Charge transfer with four strictly correlated electrons on 8 sites of a triangular lattice

A finite lattice model has four electrons, at most one per site. Along two unit vectors at 60°, the sites are A (1,0), B (0,1), C (1,1), D (6,0), E (6,1), F (6,2), G (5,3), H (5,4):

   A         D
  B C         E
               F
              G
               H

The Coulomb pair energy 100/r is rounded to w = 100, 58, 50, 38, 28, 22, 20, 19, 18, 17, 16, 16, 15, 14, 14 at squared distances r² = 1, 3, 4, 7, 13, 21, 25, 28, 31, 36, 37, 39, 43, 48, 49. For 0 ≤ x ≤ 1 the mean occupations are ρ = A 0.1, B x, C 0.1, D 0.6, E 0.7, F 0.8, G 0.7, H 1 − x. A plan is a mixture of configurations (lists of occupied sites) with these means, and V(x) is the least mean repulsion of any plan.

The pair energies are
    B   C  D   E   F   G   H
A 100 100 20  18  16  16  14
B     100 18  17  15  16  14
C         22  20  18  19  16
D            100  50  38  28
E                100  58  38
F                    100  58
G                        100

Lower bounds. For a potential u on the sites, let c be the least of repulsion minus summed u over the 70 configurations. Averaging over a plan gives V(x) ≥ c + Σ u_i ρ_i(x), a line of slope u_B − u_H. Each u below is optimal at the stated x, and a configuration that attains c is in brackets.
1. At x = 0, u = (2, 0, 8, 132, 212, 224, 212, 148) has c = 308 − 650 = −342 (AEFG) and Σuρ = 704.2 − 148x, so V ≥ 362.2 − 148x.
2. At x = 1, u = (24, 22, 28, 58, 127, 117, 64, 0) has c = 266 − 290 = −24 (ABEF) and Σuρ = 267.3 + 22x, so V ≥ 243.3 + 22x.
3. Lines 1 and 2 cross at x ≈ 0.70, where u = (2, 0, 8, 132, 201, 191, 179, 115) has c = 308 − 573 = −265 (AEFG) and Σuρ = 614 − 115x, so V ≥ 349 − 115x.
4. Lines 1 and 3 cross at x = 0.4, where u = (2, 0, 8, 132, 201, 213, 201, 137) has c = 308 − 617 = −309 (AEFG) and Σuρ = 669 − 137x, so V ≥ 360 − 137x.
5. Lines 2 and 3 cross at x ≈ 0.77, where u = (2, 0, 8, 132, 201, 191, 138, 74) has c = 308 − 532 = −224 (AEFG) and Σuρ = 544.3 − 74x, so V ≥ 320.3 − 74x.
6. Lines 2 and 5 cross at x ≈ 0.80, where u = (22, 20, 28, 58, 127, 117, 64, 0) has c = 272 − 294 = −22 (ACEF) and Σuρ = 267.1 + 20x, so V ≥ 245.1 + 20x.

Upper bounds. At both ends, and wherever the highest line changes, a plan attains it:
x = 0: 0.3 DFGH + 0.2 DEGH + 0.2 EFGH + 0.1 AEFH + 0.1 CEFH + 0.1 DEFH costs 0.3·374 + 0.2·362 + 0.2·454 + 0.1·244 + 0.1·250 + 0.1·374 = 362.2.
Lines 1 and 4, x = 2.2/11 = 0.2: 0.3 DFGH + 0.2 DEGH + 0.1 AEFG + 0.1 BEFG + 0.1 BEFH + 0.1 CEFH + 0.1 DEFH costs 0.3·374 + 0.2·362 + 0.1·308 + 0.1·306 + 0.1·242 + 0.1·250 + 0.1·374 = 332.6.
Lines 4 and 3, x = 11/22 = 0.5: 0.3 BDFG + 0.2 DEGH + 0.1 AEFG + 0.1 BEFG + 0.1 BEFH + 0.1 CEFH + 0.1 DEFH costs 0.3·237 + 0.2·362 + 0.1·308 + 0.1·306 + 0.1·242 + 0.1·250 + 0.1·374 = 291.5.
Lines 3 and 5, x = 28.7/41 = 0.7: 0.3 BDFG + 0.2 BDEG + 0.1 AEFG + 0.1 BEFG + 0.1 BEFH + 0.1 CEFH + 0.1 DEFH costs 0.3·237 + 0.2·247 + 0.1·308 + 0.1·306 + 0.1·242 + 0.1·250 + 0.1·374 = 268.5.
Lines 5 and 6, x = 75.2/94 = 0.8: 0.3 BDFG + 0.2 BDEG + 0.1 AEFG + 0.1 BDEF + 0.1 BEFG + 0.1 BEFH + 0.1 CEFH costs 0.3·237 + 0.2·247 + 0.1·308 + 0.1·300 + 0.1·306 + 0.1·242 + 0.1·250 = 261.1.
Lines 6 and 2, x = 1.8/2 = 0.9: 0.3 BDFG + 0.2 BDEG + 0.1 AEFG + 0.1 BCEF + 0.1 BDEF + 0.1 BEFG + 0.1 BEFH costs 0.3·237 + 0.2·247 + 0.1·308 + 0.1·270 + 0.1·300 + 0.1·306 + 0.1·242 = 263.1.
x = 1: 0.3 BDFG + 0.2 BDEG + 0.2 BEFG + 0.1 ABEF + 0.1 BCEF + 0.1 BDEF costs 0.3·237 + 0.2·247 + 0.2·306 + 0.1·266 + 0.1·270 + 0.1·300 = 265.3.
Mixing neighbouring plans attains it in between, so V is exact throughout. Its greatest sag below its end-to-end chord is 25.87, and relative to that the largest gap was 38% with 2 lines, 11% with 3 or 4 and 0.76% with 5.

At a kink two potentials are optimal, so their difference stops a combination of counts n from fluctuating:
x | slope | in every optimal plan
0.2 | −148 → −137 | n(ABCD) = 1
0.5 | −137 → −115 | n(FGH) = 2
0.7 | −115 → −74 | n(GH) = 1
0.8 | −74 → 20 | n(ABC) = 1
0.9 | 20 → 22 | n(AB) = 1
For any bias b between −74 and 20, V(x) − bx is least at x = 0.8.